Raising a lower bound a few operators at a time: 9 electrons in 7 orbitals of SiC⁻ at 3.20 Å

SiC⁻, with its nuclei 3.20 Å apart along z. We keep 9 electrons in 7 atom-centred combinations of ROHF/cc-pVDZ orbitals of the doublet, and freeze the other 12. They are 1 = s(C), 2 = s(Si), 3 = px(Si), 4 = px(C), 5 = py(Si), 6 = py(C), 7 = pz(C).

Let a_p and b_p remove an up and a down electron from orbital p, and E_pq = a_p†a_q + b_p†b_q. Then H = Σ h_pq E_pq + ½ Σ (pq|rs) (E_pq E_rs − δ_qr E_ps) is defined by these rounded integrals, with h_pq = h_qp and (pq|rs) = (qp|rs) = (rs|pq). Any others are set to zero. That can drop small repulsion integrals, apart from their mean field, which we add to h. With that and the rounding, this H is only a model of the active space. Energies are in millihartree.
h11 = −2925, h22 = −2230, h33 = −1850, h44 = −2542, h55 = −1850, h66 = −2542, h77 = −2592, h12 = −5, h17 = 109, h27 = 25, h34 = 58, h56 = 58
(11|11) = 569, (11|22) = 159, (11|33) = 161, (11|44) = 544, (11|55) = 161, (11|66) = 544, (11|77) = 543, (22|22) = 404, (22|33) = 348, (22|44) = 159, (22|55) = 348, (22|66) = 159, (22|77) = 170, (33|33) = 336, (33|44) = 162, (33|55) = 299, (33|66) = 160, (33|77) = 170, (44|44) = 560, (44|55) = 160, (44|66) = 504, (44|77) = 503, (55|55) = 336, (55|66) = 162, (55|77) = 170, (66|66) = 560, (66|77) = 503, (77|77) = 558
(14|14) = 112, (16|16) = 112, (17|17) = 112, (23|23) = 74, (25|25) = 74, (27|27) = 2, (34|34) = 2, (35|35) = 19, (46|46) = 28, (47|47) = 28, (56|56) = 2, (67|67) = 28
(11|17) = 7, (11|27) = 2, (11|34) = −17, (11|56) = −17, (22|12) = −3, (22|17) = −24, (22|34) = −9, (22|56) = −9, (33|12) = −2, (33|17) = −22, (33|34) = −7, (33|56) = −6, (44|34) = −18, (44|56) = −15, (55|12) = −2, (55|17) = −22, (55|34) = −6, (55|56) = −7, (66|34) = −15, (66|56) = −18, (77|17) = −3, (77|34) = −15, (77|56) = −15
(12|17) = 2, (13|14) = −4, (14|23) = 6, (14|37) = −3, (14|47) = −2, (15|16) = −4, (16|25) = 6, (16|57) = −3, (16|67) = −2, (17|27) = 3, (17|34) = −2, (17|56) = −2, (23|24) = −4, (23|47) = −3, (25|26) = −4, (25|67) = −3, (34|56) = 2

E₀ is the lowest energy of this finite-basis H for 9 electrons with total spin 1/2. ⟨H⟩ is linear in the moments γ_pq = ⟨E_pq⟩ and Γ(pq|rs) = ⟨E_pq E_rs⟩ − δ_qr γ_ps, the spin-free one- and two-electron reduced density matrices (RDMs). As H is real, we can take the state to be real, with γ_pq = γ_qp and Γ(pq|rs) = Γ(rs|pq) = Γ(qp|sr). Minimizing ⟨H⟩ over all values of the moments that meet a chosen set of necessary conditions is a semidefinite program, and gives a lower bound (the variational 2-RDM method, or bootstrap).

Our operators are the excitations E_pq, the triplet excitations M_pq = √6 b_p†a_q, the singlet pairs S_pq = b_q a_p + b_p a_q, the triplet pairs T_pq = √6 a_q a_p, the hole pairs S† and T†, and c_p = √2 a_p and c†. The square roots only clear fractions. Averaging a state over all directions of its spin leaves γ and Γ unchanged, so we always do so, for trial states too. Then γ and Γ determine the averages of our operators' products. Normal ordering gives
⟨E_pq†E_rs⟩ = δ_pr γ_qs + Γ(qp|rs)
⟨M_pq†M_rs⟩ = 3δ_pr γ_qs − Γ(qp|rs) − 2Γ(qs|rp)
⟨S_pq†S_rs⟩ = Γ(pr|qs) + Γ(ps|qr)
⟨T_pq†T_rs⟩ = Γ(pr|qs) − Γ(ps|qr)
For holes, add 2δ_pq w_rs + 2δ_rs w_pq − δ_ps w_rq − δ_rq w_ps to each Γ(pq|rs), where w = δ − γ.

The N-representability conditions that we impose are:
- Sum rules, two for the number of electrons and one for the total spin: Σ γ_pp = 9, Σ_r Γ(pq|rr) = 8γ_pq and Σ Γ(pq|qp) = −24.
- Box bounds: 0 ≤ γ_pp ≤ 2, 0 ≤ Γ(pp|qq) ≤ 4, and any other γ is within ±1 and Γ within ±2.
- ⟨A†A⟩ ≥ 0 for each single operator A above.
- The square O†O has ⟨O†O⟩ ≥ 0 for every real combination O of the operators in a chosen basis, so that their moment matrix ⟨A†B⟩ is positive semidefinite. It has a block for each type of operator, and the constant 1 counts as type E. Complete blocks give the P (S, T), Q (S†, T†) and G (E, M) conditions.

This H is small enough to diagonalize, so we do that first. To make a trial state, we take the main kets of the exact lowest state, and optimize and round their amplitudes. This trial state, which we don't normalize, gives an upper bound. In its kets, pq creates the singlet pair a_p†b_q† + a_q†b_p†, pp creates a_p†b_p†, and a lone p creates a_p†.
ψ = 10|11 22 33 56 7⟩ + 10|11 22 34 55 7⟩ + 7|11 22 34 56 7⟩ + 4|11 22 33 67 5⟩ + 4|11 22 36 57 4⟩ + 4|11 22 37 45 6⟩ + 4|11 22 47 55 3⟩ + 2|11 22 33 66 7⟩ + 2|11 22 44 55 7⟩ + |11 22 33 55 7⟩ + |11 22 34 66 7⟩ + |11 22 44 56 7⟩ − |22 33 44 56 7⟩ − |22 34 55 66 7⟩
Its energy is U ≈ −11642.926. The orbitals hold 1.99, 2.00, 1.19, 0.81, 1.19, 0.81 and 1.00 electrons, each rounded separately. By the gap we mean U minus the lower bound, and by a gain or loss a rise or fall of the lower bound. We also solve with complete blocks beforehand, and use that bound and E₀ to judge our progress and decide when to stop.

We start from 67 operators, and add 6 by a quick search that, after each solve, takes the candidate with the highest estimated gain per operator. That gives this basis:
Complete blocks: c, c†
Block E: 1, E11, E14, E17, E21, E22, E23, E32, E33, E41, E43, E44, E55, E56, E65, E66, E74, E77
Block M: M11, M14, M22, M23, M32, M33, M34, M41, M44, M55, M56, M65, M66, M77
Block S: S11, S14, S22, S23, S33, S44, S55, S56, S66, S77
Block S†: S11†, S14†, S22†, S23†, S33†, S34†, S44†, S55†, S56†, S66†, S77†
Block T: T14, T23, T56
Block T†: T14†, T23†, T56†
The bound is then −11898.4.

At each step we look for single operators or small groups that would rule out the current minimizer, and shortlist them, mainly by cheap estimates that use ψ. We try each candidate by solving again, and keep the one that raises the bound most per operator. Those that we show or work through are picked afterwards: the winner, and a sample that favours large gains and violations. Choices are made before rounding, and ties or very near ties are broken arbitrarily. Gains, losses and computed bounds follow from the rounded gaps, so a very small gain or loss shows as zero. Moments, matrix entries, weights and other diagnostics are each rounded from unrounded values, so they can disagree in the last digits, or show as zero when small. Numbers are computed in floating point unless they are called proved. Proved bounds are rounded outwards, and the windows between them come from the printed numbers. By the minimizer we mean the optimal moments, taken near their analytic centre if they aren't unique.

In tables, O combines the new operators, and perhaps some already in the basis, so that its square has a negative average at the minimizer.

Steps 1 to 4, showing only what we keep:
step | gap | add | O | ⟨O†O⟩ | in ψ | gain
1 | 255.5 | M21 | M21 − M56 | −7.7 | 0.35 | 34.3
2 | 221.2 | M71 | M21 − 0.8 M71 | −7.5 | 1.9 | 38.3
3 | 182.9 | E34 | E17 − 0.7 E34 | −2.2 | 0.64 | 21.5
4 | 161.4 | M27 | M27 − 0.8 M71 | −7.5 | 1.9 | 21.2

The dual solution is a certificate: it writes ⟨H⟩ as the bound plus nonnegative terms, such as weighted squares. A term's slack is its value in ψ, so the slacks add up to the gap and show where the bound, or ψ, falls short. In a tight certificate, an operator's square can therefore have a large weight only if the operator nearly annihilates ψ. A certificate's split into squares isn't unique, so squares that we quote in different places can come from different splits.

Step 5. The gap is 140.2. We try 30 candidates, and show 8.
Slack in each block or other part of the certificate, leaving out any that rounds to zero: box bounds 74, single operators 4, E 40, M 11, S† 7, c† 4.
Terms with most slack, taking at most one from each block: the square of E44 + 0.98 E66 + 0.95 E77 − 4.08 + … with weight 188 has 31; 12(2 + Γ(16|25)) has 24; 6.0(2 − Γ(14|73)) has 12.
The off-diagonal moments that lower the minimizer's energy most, relative to ψ, are Γ(16|25) = −2 (0.00 in ψ; coefficient 12 in ⟨H⟩, counting every term with this moment), Γ(14|73) = 2 (0.00 in ψ; coefficient −6 in ⟨H⟩), Γ(16|75) = 2 (0.00 in ψ; coefficient −6 in ⟨H⟩) and Γ(25|76) = 2 (0.00 in ψ; coefficient −6 in ⟨H⟩).
add | O | ⟨O†O⟩ | in ψ | gain
E16, E52, E67 | E16 − 0.8 E67 + 0.7 E52 | −6.6 | 0.55 | 34.7
E16, E52, E67, E76 | E16 + 0.9 E52 − 0.7 E67 − 0.7 E76 | −11 | 0.8 | 48.9
E25, E67 | E25 − E67 | −3.8 | 0.23 | 11.6
E37 | E14 − 0.8 E37 | −2.7 | 0.62 | 11.4
M16, M67 | M16 + 0.9 M67 | −9.0 | 1.8 | 7.3
S17 | S66 − 0.9 S17 | −6.4 | 0.85 | 7.8
S12† | S12† + 0.7 S56† | −2.1 | 0.63 | 0.7
S17† | S17† − 0.9 S66† | −6.5 | 0.65 | 8.2
We keep E16, E52, E67 and E76.

Step 6. The gap is 91.3. We try 29 candidates, and show 8.
Terms with most slack: the square of E44 + 0.99 E66 + 0.97 E11 − 4.13 + … with weight 179 has 30; 6.0(2 − Γ(14|73)) has 12.
Off the diagonal, the energy is lowered most by Γ(14|73) = 2 (0.00 in ψ; coefficient −6 in ⟨H⟩), Γ(16|75) = 2 (0.00 in ψ; coefficient −6 in ⟨H⟩), γ17 = −0.05 (0.00 in ψ; coefficient 218 in ⟨H⟩) and Γ(16|16) = −0.11 (−0.04 in ψ; coefficient 112 in ⟨H⟩).
The minimizer has Γ(16|57) = 0.42 (0.00 in ψ; coefficient −6 in ⟨H⟩), γ55 = 1.24, γ66 = 0.81, Γ(16|61) = −0.80 and Γ(57|75) = 0.01. For O = E16 − 0.3 E75,
⟨O†O⟩ = [γ66 + Γ(16|61)] + 0.09[γ55 + Γ(57|75)] − 0.6Γ(16|57) = 0.010 + 0.113 − 0.252 = −0.129, against 0.11 in ψ.
Adding E75 gains 1.6.
Other candidates:
add | O | ⟨O†O⟩ | in ψ | gain
E12 | E12 + E17 | −0.17 | 0.015 | 1.5
E37 | E14 − 0.8 E37 | −2.7 | 0.62 | 11.6
E57 | E16 − 0.8 E57 | −2.6 | 0.62 | 11.3
S34 | S66 + 0.9 S34 − 0.7 S33 − 0.6 S56 | −1.4 | 0.59 | 1.5
S17† | S17† − 0.7 S34† | −2.2 | 0.63 | 0.5
S35†, S45†, S46† | S35† + 0.7 S46† + 0.4 S45† | −0.83 | 0.11 | 5.1
T17† | T17† + T56† | −4.0 | 0.32 | 0.0
We keep E37, which moves an electron from pz(C) to px(Si). The new certificate has E37 in the square of E14 − 0.14 E37 + 0.12 E41 + 0.03 E74, with weight 21, and its cross terms with E37 supply all of the coefficient −6 of Γ(14|73) in ⟨H⟩.

Step 7. The gap is 79.7. We try 30 candidates, and show 12.
(a) The minimizer has Γ(16|75) = 2 (0.00 in ψ; coefficient −6 in ⟨H⟩). For A = S17† and B = S56†,
⟨A†A⟩ = 2 − γ11 − γ77 + Γ(11|77) + Γ(17|71) = 0
⟨A†B⟩ = Γ(15|76) + Γ(16|75) = 2, ⟨B†B⟩ = 2 − γ55 − γ66 + Γ(55|66) + Γ(56|65) = 1.42
So O = A − 0.7B has ⟨O†O⟩ = −2.1, against 0.63 in ψ.
Adding S17† gains 0.5. The new minimizer satisfies this square mainly by moving Γ(15|76) from 0 to −1.98.
(b) The minimizer has Γ(27|33) = 1.29 (0.00 in ψ; coefficient 0 in ⟨H⟩) and Γ(23|37) = −0.70 (0.00 in ψ; coefficient 0 in ⟨H⟩). For A = T23† and B = T37†,
⟨A†A⟩ = 6 − 3γ22 − 3γ33 + Γ(22|33) − Γ(23|32) = 0.00
⟨A†B⟩ = 3γ27 + Γ(23|37) − Γ(27|33) = −2.42, ⟨B†B⟩ = 6 − 3γ33 − 3γ77 + Γ(33|77) − Γ(37|73) = 0.41
So O = A + 0.9B has ⟨O†O⟩ = −4.0, against 0.54 in ψ.
Adding T37† gains 0.5. The new minimizer satisfies this square mainly by moving Γ(27|33) from 1.29 to −0.34.
(c) The minimizer has Γ(16|75) = 2 (0.00 in ψ; coefficient −6 in ⟨H⟩), γ66 = 0.81, γ77 = 0.93, Γ(16|61) = −0.80 and Γ(57|75) = −0.25. For O = E16 − 0.8 E57,
⟨O†O⟩ = [γ66 + Γ(16|61)] + 0.64[γ77 + Γ(57|75)] − 1.6Γ(16|75) = 0.01 + 0.44 − 3.20 = −2.75, against 0.62 in ψ.
Adding E57 gains 11.4.
Gains from other candidates: E47 → 0.8; E72 → 1.6; M15 and M67 → 4.2; M17 → 1.4; S34 → 1.5; S13† → 0.1; T17 → 0.0; T13† → 0.3; T17† → 0.0.
We keep E57, which moves an electron from pz(C) to py(Si).

Step 8. The gap is 68.3. We try 30 candidates.
Off the diagonal, the energy is lowered most by γ17 = −0.05 (0.00 in ψ; coefficient 218 in ⟨H⟩), Γ(16|16) = −0.12 (−0.04 in ψ; coefficient 112 in ⟨H⟩), γ27 = −0.14 (0.00 in ψ; coefficient 50 in ⟨H⟩) and Γ(14|41) = −0.85 (−0.80 in ψ; coefficient 112 in ⟨H⟩).
As a check, we then solve for each operator not yet in block E, with these gains: E12 → 1.4; E13 → 0.2; E15 → 0.1; E24 → 0.3; E25 → 2.2; E26 → 0.3; E27 → 4.2; E31 → 1.3; E35 → 0.0; E36 → 0.0; E42 → 0.0; E45 → 0.0; E46 → 0.0; E47 → 0.7; E51 → 1.0; E53 → 0.0; E54 → 0.0; E61 → 0.8; E62 → 0.2; E63 → 0.0; E64 → 0.0; E71 → 1.8; E72 → 2.2; E73 → 2.6; E75 → 1.4.
The best of these is also the best of our candidates. We keep E27, which moves an electron from pz(C) to s(Si). Since E27 puts an electron into the nearly full s(Si), it nearly annihilates ψ, and its square averages to about 0 there. The new certificate has E27 in the square of E27 + 0.08 E21 − 0.05 E77 + 0.04 E17 + …, with weight 58, and its cross terms with E27 supply 4.5 of the coefficient 6 of Γ(17|72) in ⟨H⟩.

Step 9. The gap is 64.1. We try 30 candidates, and show 13.
Slack by part: single operators 4, E 43, M 9, S† 7, c† 1.
Terms with most slack: the square of E44 + 0.99 E66 + 0.97 E11 − 4.02 + … with weight 168 has 31.
(a) The minimizer has Γ(36|46) = −0.28 (0.00 in ψ; coefficient 0 in ⟨H⟩), Γ(35|46) = 0.55 (0.00 in ψ; coefficient 0 in ⟨H⟩), Γ(36|45) = 0.55 (0.00 in ψ; coefficient 0 in ⟨H⟩), Γ(33|44) = 0.90, Γ(34|43) = 0.56, Γ(55|66) = 0.85, Γ(56|65) = 0.65, Γ(56|66) = 0.11 and Γ(66|66) = 0.05. For O = S66 + 0.6 S34 − 0.5 S56,
⟨O†O⟩ = 2Γ(66|66) + 0.36[Γ(33|44) + Γ(34|43)] + 0.25[Γ(55|66) + Γ(56|65)] + 2.4Γ(36|46) − 2Γ(56|66) − 0.6[Γ(35|46) + Γ(36|45)] = 0.10 + 0.53 + 0.38 − 0.67 − 0.22 − 0.66 = −0.54, against 0.65 in ψ.
Adding S34 gains 1.3.
(b) The minimizer has γ11 = 1.93 (1.99 in ψ) and Γ(12|71) = 0.11 (0.00 in ψ; coefficient 4 in ⟨H⟩). For A = E21, B = E71, C = E56 and D = E65,
⟨A†A⟩ = γ11 + Γ(12|21) = 0.0145
⟨A†B⟩ = Γ(12|71) = 0.111, ⟨B†B⟩ = γ11 + Γ(17|71) = 1.08
⟨A†C⟩ = Γ(12|56) = 0.066, ⟨B†C⟩ = Γ(17|56) = −0.25, ⟨C†C⟩ = γ66 + Γ(56|65) = 1.49
⟨A†D⟩ = Γ(12|65) = −0.104, ⟨B†D⟩ = Γ(17|65) = 0.16, ⟨C†D⟩ = Γ(56|56) = 0.02, ⟨D†D⟩ = γ55 + Γ(56|65) = 1.88
So O = A − 0.1B − 0.07C + 0.07D has ⟨O†O⟩ = −0.010, against 0.024 in ψ.
Adding E71 gains 2.6.
Gains from other candidates: E13 → 0.3; E24 → 0.2; E25 → 1.2; E61 → 0.5; E73 → 1.8; E75 → 1.7; M17 → 1.0; S35, S36 and S46 → 4.8; S13† → 0.3; S35†, S45† and S46† → 5.1; T13† → 0.1.
We keep E71, which moves an electron from s(C) to pz(C).

Step 10. The gap is 61.5. We try 48 candidates, and show 8.
(a) The minimizer has Γ(34|56) = −0.86 (0.13 in ψ; coefficient 4 in ⟨H⟩). For A = S35†, B = S46† and C = S45†,
⟨A†A⟩ = 2 − γ33 − γ55 + Γ(33|55) + Γ(35|53) = 0
⟨A†B⟩ = Γ(34|56) + Γ(36|54) = −0.48, ⟨B†B⟩ = 2 − γ44 − γ66 + Γ(44|66) + Γ(46|64) = 0.33
⟨A†C⟩ = −γ34 + Γ(34|55) + Γ(35|54) = −0.19, ⟨B†C⟩ = −γ56 + Γ(44|56) + Γ(45|64) = −0.22, ⟨C†C⟩ = 2 − γ44 − γ55 + Γ(44|55) + Γ(45|54) = 0.56
So O = A + 0.7B + 0.4C has ⟨O†O⟩ = −0.70, against 0.11 in ψ.
Adding S35†, S45† and S46† gains 4.8, though none of them helps alone.
(b) The minimizer has Γ(36|46) = −0.31 (0.00 in ψ; coefficient 0 in ⟨H⟩) and Γ(35|46) = 0.56 (0.00 in ψ; coefficient 0 in ⟨H⟩). For A = S66, B = S34, C = S33 and D = S56,
⟨A†A⟩ = 2Γ(66|66) = 0.11
⟨A†B⟩ = 2Γ(36|46) = −0.63, ⟨B†B⟩ = Γ(33|44) + Γ(34|43) = 1.43
⟨A†C⟩ = 2Γ(36|36) = 0.11, ⟨B†C⟩ = 2Γ(33|34) = 0.90, ⟨C†C⟩ = 2Γ(33|33) = 0.92
⟨A†D⟩ = 2Γ(56|66) = 0.21, ⟨B†D⟩ = Γ(35|46) + Γ(36|45) = 1.12, ⟨C†D⟩ = 2Γ(35|36) = −0.16, ⟨D†D⟩ = Γ(55|66) + Γ(56|65) = 1.50
So O = A + 0.9B − 0.7C − 0.6D has ⟨O†O⟩ = −1.8, against 0.59 in ψ.
Adding S34 gains 1.3.
Gains from other candidates: E35, E36 and E64 → 0.0; E73 → 1.3; M17 → 0.8; S35, S36 and S46 → 4.5; S36 and S46 → 0.8; T24† → 0.1.
We keep S35†, S45† and S46†. The new certificate has S45† in the square of S35† + 0.35 S46† + 0.24 S45†, with weight 19.

Step 11. The gap is 56.7. We try 47 candidates, and show 11.
(a) The minimizer has Γ(36|46) = −0.32 (0.00 in ψ; coefficient 0 in ⟨H⟩), Γ(35|46) = 0.47 (0.00 in ψ; coefficient 0 in ⟨H⟩), Γ(36|45) = 0.47 (0.00 in ψ; coefficient 0 in ⟨H⟩), Γ(33|44) = 0.91, Γ(34|43) = 0.25, Γ(55|66) = 0.82, Γ(56|65) = 0.44, Γ(56|66) = 0.09 and Γ(66|66) = 0.03. For O = S66 + 0.7 S34 − 0.5 S56,
⟨O†O⟩ = 2Γ(66|66) + 0.49[Γ(33|44) + Γ(34|43)] + 0.25[Γ(55|66) + Γ(56|65)] + 2.8Γ(36|46) − 2Γ(56|66) − 0.7[Γ(35|46) + Γ(36|45)] = 0.06 + 0.57 + 0.32 − 0.90 − 0.18 − 0.66 = −0.79, against 0.81 in ψ.
Adding S34 gains 1.3.
(b) The minimizer has Γ(15|67) = −0.42 (0.00 in ψ; coefficient 0 in ⟨H⟩), γ55 = 1.26, γ66 = 0.79, Γ(15|51) = −1.24 and Γ(67|76) = −0.72. For O = E15 + 0.9 E76,
⟨O†O⟩ = [γ55 + Γ(15|51)] + 0.81[γ66 + Γ(67|76)] + 1.8Γ(15|67) = 0.02 + 0.06 − 0.76 = −0.68, against 0.040 in ψ.
Adding E15 gains 0.2.
(c) The minimizer has γ77 = 0.94, Γ(11|77) = 1.81, Γ(17|65) = 0.07 and Γ(17|71) = −0.93. For O = M17 − 0.9 M56,
⟨O†O⟩ = [3γ77 − 2Γ(11|77) − Γ(17|71)] + 0.81[3γ66 − 2Γ(55|66) − Γ(56|65)] + 1.8[2Γ(15|67) + Γ(17|65)] = 0.13 + 0.23 − 1.39 = −1.03, against 0.30 in ψ.
Adding M17 gains 1.5.
Gains from other candidates: E25 → 1.2; E75 → 1.3; M13 → 0.1; M35, M36 and M54 → 0.0; M35, M36 and M64 → 0.2; M36 and M54 → 0.0; S15, S57 and S67 → 1.5; S36† → 0.8.
We keep M17, which moves an electron from pz(C) to s(C) and flips its spin. Since M17 puts an electron into the nearly full s(C), it nearly annihilates ψ, and its square averages to only 0.015 there. The new certificate has M17 in the square of M21 + 0.99 M17 + 0.74 M27 + 0.33 M65 + …, with weight 3.2, and its cross terms with M17 supply −4.2 of the coefficient −6 of Γ(16|57) in ⟨H⟩.

Step 12. The gap is 55.2. We try 45 candidates, and show 11.
(a) The minimizer has Γ(36|46) = −0.27 (0.00 in ψ; coefficient 0 in ⟨H⟩) and Γ(35|46) = 0.51 (0.00 in ψ; coefficient 0 in ⟨H⟩). For A = S66, B = S34, C = S33 and D = S56,
⟨A†A⟩ = 2Γ(66|66) = 0.07
⟨A†B⟩ = 2Γ(36|46) = −0.54, ⟨B†B⟩ = Γ(33|44) + Γ(34|43) = 1.22
⟨A†C⟩ = 2Γ(36|36) = 0.05, ⟨B†C⟩ = 2Γ(33|34) = 0.81, ⟨C†C⟩ = 2Γ(33|33) = 0.94
⟨A†D⟩ = 2Γ(56|66) = 0.21, ⟨B†D⟩ = Γ(35|46) + Γ(36|45) = 1.02, ⟨C†D⟩ = 2Γ(35|36) = −0.19, ⟨D†D⟩ = Γ(55|66) + Γ(56|65) = 1.41
So O = A + 0.9B − 0.6C − 0.6D has ⟨O†O⟩ = −1.5, against 0.64 in ψ.
Adding S34 gains 1.2.
(b) The minimizer has Γ(16|25) = −0.14 (0.00 in ψ; coefficient 12 in ⟨H⟩), Γ(25|26) = 0.09 (0.00 in ψ; coefficient −8 in ⟨H⟩), Γ(16|62) = 0.034 (0.000 in ψ; coefficient 0 in ⟨H⟩), γ22 = 1.98, γ66 = 0.806, Γ(16|61) = −0.77, Γ(25|52) = −1.24 and Γ(26|62) = −0.806. For O = E26 − 0.8 E16 − 0.3 E52,
⟨O†O⟩ = [γ66 + Γ(26|62)] + 0.64[γ66 + Γ(16|61)] + 0.09[γ22 + Γ(25|52)] − 1.6Γ(16|62) − 0.6Γ(25|26) + 0.48Γ(16|25) = 0.000 + 0.023 + 0.067 − 0.054 − 0.054 − 0.067 = −0.085, against 0.077 in ψ.
Adding E26 gains 0.2.
Gains from other candidates: E25 → 1.0; E35 and E64 → 0.0; E46, E53 and E54 → 0.0; E47 → 0.8; E73 → 1.0; M35 and M36 → 0.0; M36 and M54 → 0.0; M43 → 0.6; S13† and S47† → 0.5.
We keep S34, which takes a singlet pair from px(Si) and px(C).

Step 13. The gap is 54.0. We try 48 candidates, and show 4.
Gains from some candidates: E24 → 0.4; E72 → 1.1; M43 → 0.6; S45 and S46 → 0.8.
A larger group can help where its members can't. So when progress is slow, we may also add many of a block's operators at once, and repeatedly drop those that the certificate needs least. Of the groups along the way that are small enough for one step (never over 14) and keep over 15% of the gain that the pruning starts with, we take the one that gains most per operator. Blocks that are hardly violated or lack fewer than four operators are left out. A dash means that the operators added gain too little to be worth pruning, or that pruning left no such group.
block | lowest eigenvalue if complete | missing operators | gain from all | group left by pruning | its gain | per operator
E | −0.32 | 23 | 7.5 | E25, E72 | 2.3 | 1.2
M | −0.84 | 31 | 3.5 | M43, M72 | 1.4 | 0.70
S | −0.31 | 17 | 3.4 | S13, S27, S45, S46, S47, S57, S67 | 2.4 | 0.34
S† | −0.32 | 14 | 4.3 | S13†, S17†, S37†, S47† | 1.6 | 0.40
T | −0.038 | 18 | 0.0 | – | – | –
T† | −0.52 | 18 | 2.1 | – | – | –
We keep E25 and E72.

Steps 14 to 16, showing only what we keep:
step | gap | add | O | ⟨O†O⟩ | in ψ | gain
14 | 51.7 | E73 | E14 − 0.3 E73 | −0.087 | 0.11 | 1.1
15 | 50.6 | E47 | E23 − E47 − 0.3 E37 | −0.29 | 0.076 | 0.8
16 | 49.8 | E61 | E25 + 0.4 E16 + 0.2 E61 | −0.022 | 0.042 | 0.8

At step 15 we also tried adding many operators at once and pruning them, but got no better small group. With 22 operators added, the bound is −11691.9 and the gap is 49.0. We stop here, after trying two more steps and undoing them, because they gain little per operator. The first one's best candidate, S36†, would gain only 0.5. Adding many operators at once and pruning them gives no better small group.

Gains from completing one block: E → 2.5; M → 1.3; S → 1.9; S† → 2.3; T → 0.0; T† → 1.4.
Completing every block, which gives all of P, Q and G, would leave a gap of 40.5. Adding the T1 and T2 conditions as well, ⟨O†O + OO†⟩ ≥ 0 for every cubic O, would leave 28.01.

The sum-of-squares certificate for the conditions that we chose, rounded to rational numbers and verified in exact arithmetic, proves E₀ ≥ −11692.0. These are some of its main squares:
weight | operator | slack
232 | E44 + 0.91 E66 + 0.89 E11 − 4.13 + … | 26.8
111 | S11† + 0.25 S77† + 0.23 S44† + 0.23 S66† + … | 4.4
31 | E66 + 0.63 E77 + 0.62 E11 − 2.57 + … | 2.3
18 | S35† + 0.38 S46† + 0.27 S45† | 0.8
12 | E33 + 0.52 E55 − 0.26 E34 − 2.07 + … | 1.0
5.5 | M34 + 0.64 M65 + 0.46 M55 + 0.17 M44 + … | 2.0
To see why S11† and S44† go together, note that S11†|22 33 44 56 7⟩ = S44†|11 22 33 56 7⟩. These kets have amplitudes −1 and 10 in ψ, so they cancel in S11† + 0.1 S44†. Its square averages to 0.012 in ψ, against 0.020 for S11† alone.

With the trial state, we have proved −11692.0 ≤ E₀ ≤ −11642.9, a window of 49.1. Our earlier diagonalization gave E₀ ≈ −11648.2, so the lower bound is off by 43.8 and the upper by 5.3.